The saturation field of the two-orbital Kanamori model on the two-leg ladder with flux π

Spin-½ electrons move on an infinite one-dimensional lattice with sites A and B in each cell. Each site i also has a second orbital, labelled i′. Each cell's bonds, with the far end's cell offset in brackets, are of two types:
  α: A–A(1), with t = 1, t′ = 0.5; B–B(1), with t = −1, t′ = −0.5
  β (rungs): A–B, with t = 0.7, t′ = 0.35
Each site has three bonds.

  H = Σ_bonds [−t T_ij − t′ T_i′j′] + Σ_sites [(U/2) q_i² + (U₂/2) q_i′² + U′ q_i q_i′ − J_H(2 S_i·S_i′ + (1/2) q_i q_i′ − P_ii′)],

with T_ij = Σ_σ (c†_iσ c_jσ + h.c.), q_i = n_i − 1, S_i the spin at i and P_ij = c†_i↑ c†_i↓ c_j↓ c_j↑ + h.c. Here U = 8, U₂ = 8, U′ = 4 and J_H = 2. There are n = 2 electrons per site, or 4 per cell. A field adds −ω times the total Sᶻ. What is the least ω = ω_c at which the state with all spins up is a ground state?

Bounds are rounded outwards (lower ones down, upper ones up), and Lanczos's values of Δ up. Percentages come from the printed bounds.

A lower bound on ω_c. The polarized state cannot hop, and is an eigenstate of H with energy −1 per site. If one flipped spin changes H by Δ, a dilute gas of them wins for ω < −Δ. Apply S⁻_A + S⁻_A′ − S⁻_B − S⁻_B′, summed over the cells R with phase exp(ikR) at k = π. Lanczos's recursion from this state has the diagonal elements 0, 10, ≈7.2956, ≈8.6072, ≈8.8998 and squared couplings 6.225, ≈4.9719, ≈15.596, ≈6.0604. Numbers marked ≈ are rounded from exact fractions, which the later steps use. Two vectors give Δ = 5 − √(25 + 6.225) ≤ −0.5879, and further ones −0.6228, −0.6328 and −0.6338.
A larger basis has every configuration, up to translation, that H reaches in a few steps from a flip within one site. With 160 of them, the lowest Δ is about −0.132 at k = 0, −0.164 at π/6, −0.254 at π/3, −0.379 at π/2, −0.506 at 2π/3, −0.599 at 5π/6 and −0.634 at π. At k = π the proved bounds are:
steps | configurations | ω_c is at least
1 | 32 | 0.6170
2 | 64 | 0.6329
3 | 96 | 0.6338
Going on to 384 configurations adds nothing at this precision.
The flip can also fall apart. A hole at k = 0 changes H by at most 2.8811, and a distant down electron at k = 0 by at most 2.8811, which together prove nothing.

An upper bound. Spread the terms of one cell of H − ωSᶻ over equivalent places in a cluster operator h, or in several (I, II, …). The whole is then a positive sum of symmetric copies of these, so if all spins up is lowest in each, it is an exact ground state. The table has the least ω for which this was proved, with each type of term's total shared equally and with the shares optimized. In equal sharing, each of several clusters counts once for every symmetric copy that it has per cell. All sites are equivalent. Symmetries may change signs of c, so within a type a hopping on a bond of opposite t counts with a minus sign. Sites are named by position, so B1 is site B of cell 1.
row | sites | bonds | equal weights | optimized | excess over 0.6338 | seconds
(a) | A0 A1; A0 B0 | 1α; 1β | 2.142 | 1.756 | 177% | 0.1
(b) | A0 B0 A1 | 1α 1β | 2.244 | 1.232 | 94% | 0.8
(c) | A0 B0 A1 B1 | 2α 2β | 1.102 | 1.102 | 74% | 13
(d) | A0 A1 B1 A2 | 2α 1β | 1.789 | 0.880 | 39% | 15

Row (a), with sites numbered from 1 as listed, has bonds α 12 in I and β 12 in II. At ω = 1.76, take
  h on I = −2 T_12 − T_1′2′ + 2.667(P_11′ + P_22′)/2 − 5.7(S_1·S_1′ + S_2·S_2′)/2 + 5.962(q_1² + q_2²)/2 + 6.014(q_1′² + q_2′²)/2 + 4(q_1 q_1′ + q_2 q_2′)/2 − 2.648(Sᶻ_1 + Sᶻ_2)/2 − 2.543(Sᶻ_1′ + Sᶻ_2′)/2.
  h on II = −0.7 T_12 − 0.35 T_1′2′ + 1.333(P_11′ + P_22′)/2 − 2.3(S_1·S_1′ + S_2·S_2′)/2 + 2.038(q_1² + q_2²)/2 + 1.986(q_1′² + q_2′²)/2 + 2(q_1 q_1′ + q_2 q_2′)/2 − 0.872(Sᶻ_1 + Sᶻ_2)/2 − 0.977(Sᶻ_1′ + Sᶻ_2′)/2.
All spins up has −4.0205 and −1.4995. With Sᶻ lower by ½, 1, 3/2, … the lowest levels exceed that by about 2.36, 0.003, 3.06, 0.65, 4.33, 2.57, 6.22, 5.19 on I; 0.82, 0.001, 1.01, 0.23, 1.49, 0.95, 2.24, 1.85 on II. So ω_c ≤ 1.76. The table's 1.756 has a separate certificate, not shown, with less rounded coefficients.

Row (b) has bonds α 13, β 12. At ω = 1.24, take
  h = −2 T_13 − T_1′3′ − 0.7 T_12 − 0.35 T_1′2′ + 2.667 P_11′ + 1.333 P_33′ − 6.029 S_1·S_1′ + 0.012 S_2·S_2′ − 1.983 S_3·S_3′ + 6.123 q_1² − 0.085 q_2² + 1.962 q_3² + 7.132 q_1′² − 0.011 q_2′² + 0.879 q_3′² + 4 q_1 q_1′ + 2 q_3 q_3′ − 0.944 Sᶻ_1 − 0.326 Sᶻ_2 − 1.21 Sᶻ_3 − 1.649 Sᶻ_1′ − 0.061 Sᶻ_2′ − 0.77 Sᶻ_3′.
All spins up has −4.48. The levels exceed that by about 0.003, 0.006, 0.02, 0.04, 0.16, 0.38, 0.70, 0.92, 2.46, 2.72, 4.62, 4.96. So ω_c ≤ 1.24. The table's 1.232 has a separate certificate.

Row (c) has bonds α 13 24, β 12 34. At ω = 1.11, take
  h = −T_13 + T_24 − 0.5 T_1′3′ + 0.5 T_2′4′ − 0.7(T_12 + T_34)/2 − 0.35(T_1′2′ + T_3′4′)/2 + 2(P_11′ + P_33′)/2 + 2(P_22′ + P_44′)/2 − 4(S_1·S_1′ + S_3·S_3′)/2 − 4(S_2·S_2′ + S_4·S_4′)/2 + 4(q_1² + q_3²)/2 + 4(q_2² + q_4²)/2 + 4(q_1′² + q_3′²)/2 + 4(q_2′² + q_4′²)/2 + 3(q_1 q_1′ + q_3 q_3′)/2 + 3(q_2 q_2′ + q_4 q_4′)/2 − 1.11(Sᶻ_1 + Sᶻ_3)/2 − 1.11(Sᶻ_2 + Sᶻ_4)/2 − 1.11(Sᶻ_1′ + Sᶻ_3′)/2 − 1.11(Sᶻ_2′ + Sᶻ_4′)/2.
All spins up has −4.22. The levels exceed that by about 1.72, 0.004, 1.69, 0.06, 1.96, 0.33, 2.42, 0.65, 2.97, 1.44, 3.62, 2.28, 4.46, 3.33, 5.60, 4.44. So ω_c ≤ 1.11. The table's 1.102 has a separate certificate.

Row (d) has bonds α 12 24, β 23. At ω = 0.88, take
  h = −2(T_12 + T_24)/2 − (T_1′2′ + T_2′4′)/2 − 0.7 T_23 − 0.35 T_2′3′ + 0.715(P_11′ + P_44′)/2 + 3.273 P_22′ + 0.012 P_33′ − 2.118(S_1·S_1′ + S_4·S_4′)/2 − 5.218 S_2·S_2′ − 0.664 S_3·S_3′ + 1.387(q_1² + q_4²)/2 + 6.485 q_2² + 0.128 q_3² + 0.472(q_1′² + q_4′²)/2 + 7.664 q_2′² − 0.136 q_3′² + 1.984(q_1 q_1′ + q_4 q_4′)/2 + 3.773 q_2 q_2′ + 0.243 q_3 q_3′ − 0.786(Sᶻ_1 + Sᶻ_4)/2 − 0.738 Sᶻ_2 − 0.236 Sᶻ_3 − 0.535(Sᶻ_1′ + Sᶻ_4′)/2 − 1.065 Sᶻ_2′ − 0.16 Sᶻ_3′.
All spins up has −3.76. The levels exceed that by about 0.10, 0.0002, 0.07, 0.02, 0.12, 0.04, 0.20, 0.26, 0.54, 0.58, 0.90, 0.94, 2.11, 2.17, 3.45, 3.52. So ω_c ≤ 0.88.

Row (d) is best, and equal weights reach only 1.102. Result: 0.6338 ≤ ω_c ≤ 0.88. So no larger complex can lie more than 0.2462 per flip below the best of the trial states. The upper bound comes from row (d), as worked above.